The anatomy of a DQG certificate for HOB⁻ with B–O at 2 Å, (11e, 9o)

The model geometry is Cs, with these bond lengths in Å: B–O 1.40; O–H 0.97. Angle: H–O–B 107°. From there B–O is set to 2 Å, the pieces moving rigidly. H is the Coulomb Hamiltonian of 11 electrons in the 9 natural orbitals of a ²A′ CASSCF/cc-pVDZ solution, with 2 inner orbitals (2 a′) kept full. This finite model is defined by its integrals in double precision, and its lower bounds say nothing about the continuum.

Orbitals (Cs labels; main atomic weights; outer means beyond the valence shells):
1 (a′): σ(B–O); B 2s 79%, O 2s 14%
2 (a′): mixed; O 2s 66%, O 2p 14%
3 (a″): O 2pπ
4 (a′): σ(O–H); O 2p 64%, H 1s 31%
5 (a′): σ(B–O); O 2p 73%, B 2p 20%
6 (a′): B 2p
7 (a′): σ*(B–O); B 2p 54%, O 2p 15%, non-valence 23%
8 (a′): σ*(O–H); H 1s 55%, O 2p 24%, non-valence 12%
9 (a″): outer O p

The determinant Φ with occupations |222221000⟩ and unpaired spins up lies at −99.9600 hartree. E is H's lowest doublet eigenvalue, in millihartree (mEh) from there, and −E will be called the correlation energy. Which spin and symmetry blocks of the D, Q and G conditions carry the lower bound, and which squares hold its slack?

Energy bounds are rounded outwards (lower ones down, upper ones up). The gaps and percentages that follow come from the printed numbers, except the channels' shares in Φ and Ψ, which are rounded to add up to 100%.

⟨H⟩ is linear in the one- and two-electron density matrices (the moments), so its minimum under conditions that every state obeys is a lower bound, here certified in interval arithmetic. The minimizing moments are called the optimum. With annihilators a, occupations n = a†a and their total N, ⟨B†B⟩ ≥ 0 for any linear combination B of monomials aa (D), a†a† (Q) or a†a (G). For aaa (T1) or a†aa (T2), the three-electron terms cancel in ⟨B†B + BB†⟩ ≥ 0. T2′ is ⟨B†B + CC†⟩ ≥ 0, where C is of type a†aa and B adds single annihilators to it. The moments are averaged over the doublet (Φ's and Ψ's below, too), and obey the sum rules ⟨S²⟩ = 3/4 and ⟨X(N − 11)⟩ = 0 for X = 1 or a†a. So the 11 electrons form 35/2 singlet and 75/2 triplet pairs, and the 7 holes 15/2 and 27/2. The singlet operators are P(p,q) = (a_p↑a_q↓ + a_q↑a_p↓)/√2, P(p,p) = a_p↑a_p↓ and C(p,q) = (a†_p↑a_q↑ + a†_p↓a_q↓)/√2, and the triplets are represented by R(p,q) = a_p↑a_q↑ and M(p,q) = a†_p↑a_q↓. Each condition thus splits into a singlet and a triplet channel, which are matrices with a row for each operator.

Full CI (3,080 ²A′ functions) gives a state Ψ with the leading weights |222221000⟩ 0.955, |222201200⟩ 0.0095, |221211101⟩ 0.0086, |222021020⟩ 0.0073, |222111110⟩ 0.0055, |221121011⟩ 0.0051 and occupations 1.999, 1.998, 1.976, 1.972, 1.964, 1.001, 0.038, 0.029, 0.024. Ψ proves E ≤ −107.290 and is numerically exact, so a lower bound's gap to that is its own slack. DQG gives E ≥ −117.06 in 0.7 s, a gap of 9.77 mEh, or 9.1% of the correlation energy.

The multipliers found write H − L = Σ w B†B, with L the bound and w ≥ 0 in mEh, up to the sum rules and the spin average. So in Φ the squares add up to −L = 117.06 mEh. These are the largest, with the leading terms of each normalized B (all such details are uncertified).
block | terms of B that annihilate Φ | its other terms | w | ⟨B†B⟩ in Φ | product
G singlet A′ | 0.52 C(4,8) + 0.49 C(3,9) − 0.48 C(5,7) + … | −0.25 C(6,6) − 0.19 C(1,1) − 0.13 C(7,5) + 0.12 C(9,3) + 0.12 C(8,4) + … | 1775 | 0.046 | 81.7
Q singlet A′ | 0.81 P†(2,2) − 0.47 P†(1,2) + 0.16 P†(1,1) + … | 0.04 P†(8,8) + 0.03 P†(7,7) + 0.03 P†(9,9) − 0.02 P†(7,8) + … | 1205 | 0.0040 | 4.82
G triplet A′ | 0.58 M(2,2) + 0.29 M(5,7) − 0.29 M(1,2) + … | −0.04 M(7,5) + 0.03 M(8,4) + 0.03 M(9,3) − 0.01 M(6,6) + … | 1112 | 0.0036 | 4.00
G triplet A′ | 0.53 M(2,2) + 0.37 M(3,9) − 0.27 M(5,7) + … | 0.04 M(7,5) − 0.04 M(9,3) − 0.03 M(8,4) + … | 836 | 0.0045 | 3.76
That is 81% of the sum.

In Ψ they add up to the gap, and the bound would be exact if every B annihilated Ψ. These are the largest there.
block | terms of B that annihilate Φ | its other terms | w | ⟨B†B⟩ in Ψ | product
G singlet A′ | 0.52 C(4,8) + 0.49 C(3,9) − 0.48 C(5,7) + … | −0.25 C(6,6) − 0.19 C(1,1) − 0.13 C(7,5) + 0.12 C(9,3) + 0.12 C(8,4) + … | 1775 | 0.00052 | 0.923
G singlet A′ | 0.63 C(4,8) − 0.37 C(8,8) + 0.27 C(5,7) + … | −0.33 C(4,4) + 0.16 C(6,6) + 0.14 C(1,1) + 0.11 C(5,5) + … | 811 | 0.0010 | 0.811
Q singlet A′ | 0.81 P†(2,2) − 0.47 P†(1,2) + 0.16 P†(1,1) + … | 0.04 P†(8,8) + 0.03 P†(7,7) + 0.03 P†(9,9) − 0.02 P†(7,8) + … | 1205 | 0.00039 | 0.470
G singlet A′ | 0.56 C(3,9) − 0.47 C(4,8) − 0.31 C(8,8) + … | −0.30 C(4,4) + 0.16 C(5,5) + 0.05 C(3,3) + … | 559 | 0.00073 | 0.408
That is 27% of the sum.

Each channel's share of those two sums, over all its squares before rounding, and the bound without it:
channel | rows | in Φ | in Ψ | E ≥ without it | factor on the gap
D singlet | 45 | 4% | 4% | −119.23 | ×1.22
D triplet | 36 | < 1% | 3% | −117.63 | ×1.06
Q singlet | 45 | 9% | 15% | −141.6 | ×3.51
Q triplet | 36 | < 1% | 5% | −118.31 | ×1.13
G singlet | 81 | 75% | 53% | −825 | ×73.5
G triplet | 81 | 12% | 20% | −132.2 | ×2.55

Without the G singlet, the optimum violates G, for example on orbitals 7 [σ*(B–O)] and 8 [σ*(O–H)]. Take B₁ = a†₈↑a₇↑ and B₂ = a†₈↓a₇↓.
rounded mean of | Ψ | optimum
B₁†B₁ = n₇↑(1−n₈↑) = n₇↑ − n₇↑n₈↑ | 0.018 | −0.016
B₂†B₂ = n₇↓(1−n₈↓) = n₇↓ − n₇↓n₈↓ | 0.018 | −0.016
B₁†B₂ = a†₇↑a₈↑a†₈↓a₇↓ = −a†₇↑a†₈↓a₈↑a₇↓ | 0.001 | −0.039
The last column's −0.016 for B₁ is already impossible, and the cross term makes it worse. For B = B₁ + B₂, ⟨B†B⟩ = −0.016 − 0.016 − 2×0.039 = −0.110, against 0.038 in Ψ.

Without the Q singlet, the optimum violates Q, for example on orbitals 1 [σ(B–O)] and 6 [B 2p]. Take B₁ = a†₁↑a†₁↓ and B₂ = a†₆↑a†₆↓.
rounded mean of | Ψ | optimum
B₁†B₁ = (1−n₁↑)(1−n₁↓) = 1 − n₁↑ − n₁↓ + n₁↑n₁↓ | 0.000 | 0.005
B₂†B₂ = (1−n₆↑)(1−n₆↓) = 1 − n₆↑ − n₆↓ + n₆↑n₆↓ | 0.000 | −0.023
B₁†B₂ = a₁↓a₁↑a†₆↑a†₆↓ = a†₆↑a†₆↓a₁↓a₁↑ | 0.000 | −0.070
The last column's −0.023 for B₂ is already impossible, and the cross term makes it worse. For B = B₁ + B₂, ⟨B†B⟩ = 0.005 − 0.023 − 2×0.070 = −0.158, against 0.000 in Ψ.

Without the G triplet, the optimum violates G, for example on orbitals 5 [σ(B–O)] and 7 [σ*(B–O)]. Take B₁ = a†₅↑a₅↓ and B₂ = a†₇↑a₇↓.
rounded mean of | Ψ | optimum
B₁†B₁ = (1−n₅↑)n₅↓ = n₅↓ − n₅↑n₅↓ | 0.008 | 0.004
B₂†B₂ = (1−n₇↑)n₇↓ = n₇↓ − n₇↑n₇↓ | 0.008 | −0.001
B₁†B₂ = a†₅↓a₅↑a†₇↑a₇↓ = a†₅↓a†₇↑a₇↓a₅↑ | −0.007 | −0.009
The last column's −0.001 for B₂ is already impossible, and the cross term makes it worse. For B = B₁ + B₂, ⟨B†B⟩ = 0.004 − 0.001 − 2×0.009 = −0.015, against 0.002 in Ψ.

Without the D singlet, the optimum violates D, for example on orbitals 6 [B 2p] and 7 [σ*(B–O)]. Take B₁ = a₇↓a₇↑ and B₂ = a₆↓a₆↑.
rounded mean of | Ψ | optimum
B₁†B₁ = n₇↑n₇↓ | 0.011 | 0.015
B₂†B₂ = n₆↑n₆↓ | 0.001 | 0.011
B₁†B₂ = a†₇↑a†₇↓a₆↓a₆↑ | 0.000 | −0.025
In the last column the cross term's size exceeds the Cauchy–Schwarz limit √(0.015×0.011) = 0.013. For B = B₁ + B₂, ⟨B†B⟩ = 0.015 + 0.011 − 2×0.025 = −0.024, against 0.012 in Ψ.

Without the Q triplet, the optimum violates Q, for example on orbitals 1 [σ(B–O)] and 6 [B 2p]. For B = a†₁↑a†₆↑, B†B = (1−n₁↑)(1−n₆↑) = 1 − n₁↑ − n₆↑ + n₁↑n₆↑ has the mean 0.0002 in Ψ, but −0.0014 in that optimum.

Dropping a single symmetry block of G gives these lower bounds, and factors on the gap.
symmetry | rows | singlet | triplet
A′ | 53 | −818 (×72.7) | −132.0 (×2.53)
A″ | 28 | −121.91 (×1.50) | −117.09 (×1.00)

Adding three-index channels to DQG, one at a time:
added | rows | E ≥ | gap closed | seconds
T1 doublet | 240 | −113.00 | 42% | 1.4
T1 quartet | 84 | −115.78 | 13% | 0.8
T2′ doublet | 738 | −107.787 | 95% | 12
T2′ quartet | 324 | −112.13 | 50% | 1.8
all four | 1386 | −107.787 | 95% | 15